Bounds on the spread of a π₁ hole in 1H-tetrazole

1H-Tetrazole, CH₂N₄, is the planar ring NH–N–N–N–CH, numbered 1 to 5 in that order. The ring atoms lie on a circle in the yz plane, with z pointing from its centre to N1 and numbers increasing from +z towards +y, and outside bonds are radial. It has N1–N2 = 1.33, N2–N3 = 1.29, N3–N4 = 1.36, N4–C5 = 1.31, C5–N1 = 1.36, N–H = 1.01 and C–H = 1.09 Å. Ĥ is the Coulomb Hamiltonian of 6 π electrons (30 more are frozen) in 5 orbitals: π₁² π₂² π₃² of Hartree–Fock (RHF) in cc-pVDZ, and the 2 virtual π combinations closest to the STO-3G space. Its rounded integrals define a finite-basis problem, not the continuum one. Energies are in eV, with totals counted from E(RHF) = −256.773 Eh. The Fock levels are π₁ −18.36 (35% on N1), π₂ −12.34 (43% on N1), π₃ −11.23 (34% each on C5 and N2), π₄ 5.65 (39% on N2) and π₅ 7.31 (40% on N4). Percentages are uncertified weights of orbitals on atoms and, below, of vectors in excitations i → a of the RHF determinant (only the largest are listed).

ψ is the lowest of 50 ¹A′ states (in Cs). An electron is suddenly removed from π₁. Bound the probability F(t) that the ion is left less than t above ψ, from k Lanczos steps on the normalized hole state. Their diagonal and off-diagonal elements a_k and b_k are fixed by its first 2k energy moments (ψ comes from an untimed, verified diagonalization). Bounds are rounded outwards. Widths are taken from the printed bounds; other table entries, intermediate steps and diagnostics use unrounded values.

The π₁ spin orbital has occupation 0.9862, and its hole spreads over 75 ²A″ states with mean a₁ = 18.625, against Koopmans' 18.36. The variance, b₁² = 3.811², is 35% π₂² → π₄, 20% π₂ π₃ → π₅ and 16% π₃² → π₄. By Cantelli, F(15) ≤ 3.811²/(3.811² + 3.625²) < 0.526 and F(27) ≥ 8.375²/(3.811² + 8.375²) ≈ 0.828.

With a₂ = 23.546 and b₂ = 6.760, the orthonormal polynomials at t = 21 are p₁ = 2.375/3.811 = 0.6232 and p₂ = (−2.546×0.6232 − 3.811)/6.760 = −0.7985. So a line at 21 can hold at most 1/(1 + 0.6232² + 0.7985²) ≈ 0.494. It does so when the Lanczos matrix is extended to 3×3 with the diagonal element 21 − 6.760×0.6232/(−0.7985) ≈ 26.3, which gives the rounded weights 0.4732 at 15.2, 0.4936 at 21 and 0.0332 at 32.3. By the Chebyshev–Markov–Stieltjes inequalities, its weight below t, without and with that line, encloses the true one: F(21) is in [0.473, 0.967]. No gap is needed.

The chain goes on with (a, b) = (36.9, 10.2), (41.5, 12.1), …, and 32 steps take 1 ms. The table bounds F(t), and its last row the most that any cell of a fine partition of the energy axis can hold:
t | k = 1 | k = 2 | k = 4 | k = 8 | k = 16 | k = 32
15 | [0, 0.526] | [0, 0.433] | [0, 0.248] | [0, 0.111] | [0.001, 0.003] | [0.001, 0.002]
17 | [0, 0.847] | [0.001, 0.832] | [0.294, 0.675] | [0.504, 0.620] | [0.590, 0.595] | [0.592, 0.593]
18 | [0, 0.974] | [0.069, 0.895] | [0.448, 0.700] | [0.564, 0.628] | [0.591, 0.600] | [0.592, 0.593]
19 | [0.009, 1] | [0.214, 0.926] | [0.511, 0.736] | [0.581, 0.642] | [0.592, 0.618] | [0.614, 0.615]
20 | [0.115, 1] | [0.359, 0.949] | [0.544, 0.791] | [0.589, 0.672] | [0.603, 0.626] | [0.614, 0.615]
21 | [0.279, 1] | [0.473, 0.967] | [0.566, 0.874] | [0.594, 0.754] | [0.610, 0.645] | [0.616, 0.620]
23 | [0.568, 1] | [0.628, 0.993] | [0.642, 0.989] | [0.717, 0.977] | [0.877, 0.954] | [0.919, 0.943]
27 | [0.828, 1] | [0.837, 1] | [0.924, 0.997] | [0.949, 0.991] | [0.966, 0.985] | [0.976, 0.982]
any one line | ≤ 1 | ≤ 0.86 | ≤ 0.64 | ≤ 0.61 | ≤ 0.60 | ≤ 0.60

Diagonalization (uncertified) finds the main lines 0.59 at 15.78 (55% π₁ hole), 0.030 at 21.90 (33% π₂ π₃ → π₅), 0.28 at 22.19 (29% π₂ π₃ → π₅) and 0.023 at 25.56 (33% π₂ π₃ → π₅). By k = 32, at least 40% of the π₁ hole is provably outside its strongest line.

For each hole, the same bounds on F at a window's two ends bound the weight in it:
hole | occupation | a₁ | b₁ | k | heaviest Ritz line | window | weight in it
π₁ | 0.986 | 18.63 | 3.81 | 32 | 0.591 at 15.78 | 14 to 18 | [0.590, 0.591]
π₂ | 0.980 | 12.80 | 4.14 | 32 | 0.879 at 11.61 | 10 to 14 | [0.909, 0.910]
π₃ | 0.964 | 12.04 | 3.28 | 32 | 0.882 at 11.08 | 9 to 13 | [0.911, 0.912]